Three-index conditions on a few orbitals: triplet PbC, (8e, 8o)

The bond length is set to 2.19 Å. H is the Coulomb Hamiltonian of 8 electrons in the 8 natural orbitals of a ³B₂ CASSCF/def2-SVP (core potential on Pb) solution, with 10 inner orbitals (5 a₁, 1 a₂, 2 b₁, 2 b₂) kept full. This finite model is defined by its integrals in double precision, and its lower bounds say nothing about the continuum.

Orbitals (C2v labels; main atomic weights):
1 (a₁): σ; Pb 6s 78%, C 2s 14%
2 (a₁): σ; C 2s 60%, Pb 6p 25%
3 (b₁): π; C 2p 50%, Pb 6p 49%
4 (a₁): σ; C 2p 69%, Pb 6p 15%
5 (b₂): π; C 2p 76%, Pb 6p 23%
6 (b₁): π*; Pb 6p 51%, C 2p 49%
7 (b₂): π*; Pb 6p 73%, C 2p 23%
8 (a₁): σ*; Pb 6p 54%, C 2p 23%

The determinant Φ with occupations |22211000⟩ and unpaired spins up lies at −229.4668 hartree. E is H's lowest triplet eigenvalue, in millihartree (mEh) from there, and −E will be called the correlation energy. On which orbitals must T1 and T2′ be imposed to mend the DQG lower bound?

Energy bounds are rounded outwards (lower ones down, upper ones up). The gaps and percentages that follow come from the printed numbers.

⟨H⟩ is linear in the one- and two-electron density matrices (the moments), so its minimum under conditions that every state obeys is a lower bound, here certified in interval arithmetic. The minimizing moments are called the optimum. With annihilators a, occupations n = a†a and their total N, ⟨B†B⟩ ≥ 0 for any linear combination B of monomials aa (D), a†a† (Q) or a†a (G). For aaa (T1) or a†aa (T2), the three-electron terms cancel in ⟨B†B + BB†⟩ ≥ 0. T2′ is ⟨B†B + CC†⟩ ≥ 0, where C is of type a†aa and B adds single annihilators to it. With S_z = S = 1, the sum rules are ⟨X(N↑ − 5)⟩ = ⟨X(N↓ − 3)⟩ = ⟨XS₊⟩ = 0 for X = 1 or a†a.

Full CI (592 ³B₂ functions) gives a state Ψ with the leading weights |22211000⟩ 0.813, |22011200⟩ 0.060, |22111100⟩ 0.046, |22110110⟩ 0.018, |21121100⟩ 0.0065, |21220010⟩ 0.0064 and occupations 1.984, 1.946, 1.778, 1.004, 0.968, 0.226, 0.053, 0.040. Another triplet lies only about 7.9 mEh higher, so an optimum may resemble a mixture of states more than Ψ. Ψ proves E ≤ −114.74 and is numerically exact, so a lower bound's gap to that is its own slack. DQG gives E ≥ −140.6 in 0.7 s, a gap of 25.86 mEh, or 23% of the correlation energy.

Restricted to k orbitals, T1 and T2′ are matrices with one row for each operator, or C(2k,3) + 2k C(2k,2) + 2k rows. The DQG optimum, with (uncertified) occupations 1.963, 1.918, 1.573, 1.033, 1.107, 0.231, 0.119, 0.057, violates them by over 10⁻⁵ on 5 of the 28 pairs, 31 of the 56 triples and 63 of the 70 quadruples of orbitals. An eigenvalue is the least value of a condition's mean square over B with coefficients of norm 1. Each line below adds the conditions on one of the most violated sets to DQG, or on all sets of a size at once, as separate matrices.
orbitals | rows | lowest eigenvalue | E ≥ | DQG gap closed
{5,7} | 32 | −0.017 | −140.5 | 0.4%
{3,6} | 32 | −0.016 | −140.5 | 0.4%
{2,5,7} | 116 | −0.021 | −140.4 | 0.8%
{1,5,7} | 116 | −0.019 | −140.4 | 0.8%
{4,5,7} | 116 | −0.018 | −140.5 | 0.4%
{1,2,5,7} | 288 | −0.026 | −139.8 | 3.1%
{2,4,5,7} | 288 | −0.025 | −139.8 | 3.1%
{3,5,6,7} | 288 | −0.024 | −138.8 | 7.0%
{2,5,7,8} | 288 | −0.022 | −140.3 | 1.2%
all pairs | 896 | – | −140.5 | 0.4%
all triples | 6496 | – | −139.0 | 6.2%

Now grow the best of those quadruples, 3, 5 [π] and 6, 7 [π*], by adding each time the orbital that exposes the lowest eigenvalue. The DQG optimum violates T1 on the set. For B = a₇↑a₅↓a₅↑ (braces are anticommutators), {B†, B} = n₅↑n₅↓n₇↑ + (1−n₅↑)(1−n₅↓)(1−n₇↑) = 1 − n₅↑ − n₅↓ − n₇↑ + n₅↑n₅↓ + n₅↑n₇↑ + n₅↓n₇↑ has the mean 0.008 in Ψ, but −0.017 in that optimum.
The DQG optimum violates T2′ on the set. For B = a†₃↓a₇↑a₅↑, {B†, B} = (1−n₃↓)n₅↑n₇↑ + n₃↓(1−n₅↑)(1−n₇↑) = n₃↓ − n₃↓n₅↑ − n₃↓n₇↑ + n₅↑n₇↑ has the mean 0.003 in Ψ, but −0.011 in that optimum. With 288 rows on {3,5,6,7} (0.9 s), E ≥ −138.8: 7.0% of the DQG gap is closed.

Adding orbital 1, 2, 4 or 8 would expose an eigenvalue of −0.0098, −0.0082, −0.0062 or −0.0036, so 1 [σ] is next. The previous optimum violates T1 on the enlarged set. Take B₁ = a₇↓a₃↓a₁↓ and B₂ = a₅↓a₃↓a₁↓.
rounded mean of | Ψ | optimum
{B₁†, B₁} = n₁↓n₃↓n₇↓ + (1−n₁↓)(1−n₃↓)(1−n₇↓) = 1 − n₁↓ − n₃↓ − n₇↓ + n₁↓n₃↓ + n₁↓n₇↓ + n₃↓n₇↓ | 0.0031 | 0.0074
{B₂†, B₂} = n₁↓n₃↓n₅↓ + (1−n₁↓)(1−n₃↓)(1−n₅↓) | 0.0054 | 0.0026
{B₁†, B₂} = [n₁↓n₃↓ − (1−n₁↓)(1−n₃↓)]a†₇↓a₅↓ = −(1 − n₁↓ − n₃↓)a†₇↓a₅↓ | 0.0021 | 0.0080
In the last column the cross term's size exceeds the Cauchy–Schwarz limit √(0.0074×0.0026) = 0.0044. For B = B₁ − B₂, ⟨B†B + BB†⟩ = 0.0074 + 0.0026 − 2×0.0080 = −0.0060, against 0.0043 in Ψ.
The previous optimum violates T2′ on the enlarged set. For B = a†₁↑a₆↑a₁↓, {B†, B} = (1−n₁↑)n₁↓n₆↑ + n₁↑(1−n₁↓)(1−n₆↑) = n₁↑ − n₁↑n₁↓ − n₁↑n₆↑ + n₁↓n₆↑ has the mean 0.0053 in Ψ, but −0.0004 in that optimum. With 580 rows on {1,3,5,6,7} (1.1 s), E ≥ −138.2: 9.3% of the DQG gap is closed.

Adding orbital 2, 4 or 8 would expose an eigenvalue of −0.010, −0.0046 or −0.0080, so 2 [σ] is next. The previous optimum violates T1 on the enlarged set. Take B₁ = a₃↓a₃↑a₂↓ and B₂ = a₆↑a₃↓a₂↓.
rounded mean of | Ψ | optimum
{B₁†, B₁} = n₂↓n₃↑n₃↓ + (1−n₂↓)(1−n₃↑)(1−n₃↓) = 1 − n₂↓ − n₃↑ − n₃↓ + n₂↓n₃↑ + n₂↓n₃↓ + n₃↑n₃↓ | 0.828 | 0.675
{B₂†, B₂} = n₂↓n₃↓n₆↑ + (1−n₂↓)(1−n₃↓)(1−n₆↑) | 0.021 | 0.008
{B₁†, B₂} = −[n₂↓n₃↓ − (1−n₂↓)(1−n₃↓)]a†₃↑a₆↑ = (1 − n₂↓ − n₃↓)a†₃↑a₆↑ | 0.096 | 0.094
In the last column the cross term's size exceeds the Cauchy–Schwarz limit √(0.675×0.008) = 0.073. For B = B₁ − 6B₂, ⟨B†B + BB†⟩ = 0.675 + 36×0.008 − 12×0.094 = −0.165, against 0.432 in Ψ.
The previous optimum violates T2′ on the enlarged set. For B = a†₁↓a₂↑a₁↑, {B†, B} = n₁↑(1−n₁↓)n₂↑ + (1−n₁↑)n₁↓(1−n₂↑) = n₁↓ − n₁↑n₁↓ + n₁↑n₂↑ − n₁↓n₂↑ has the mean 0.004 in Ψ, but −0.004 in that optimum. With 1,024 rows on {1,2,3,5,6,7} (1.7 s), E ≥ −136.3: 17% of the DQG gap is closed.

Adding orbital 4 or 8 would expose an eigenvalue of −0.019 or −0.013, so 4 [σ] is next. With 1,652 rows on {1,2,3,4,5,6,7} (3.6 s), E ≥ −131.61: 35% of the DQG gap is closed.

Orbital 8 [σ*] comes last. With 2,496 rows on {1,2,3,4,5,6,7,8} (9.9 s), E ≥ −116.92: 92% of the DQG gap is closed, and 2.18 mEh (1.9% of the correlation energy) is left.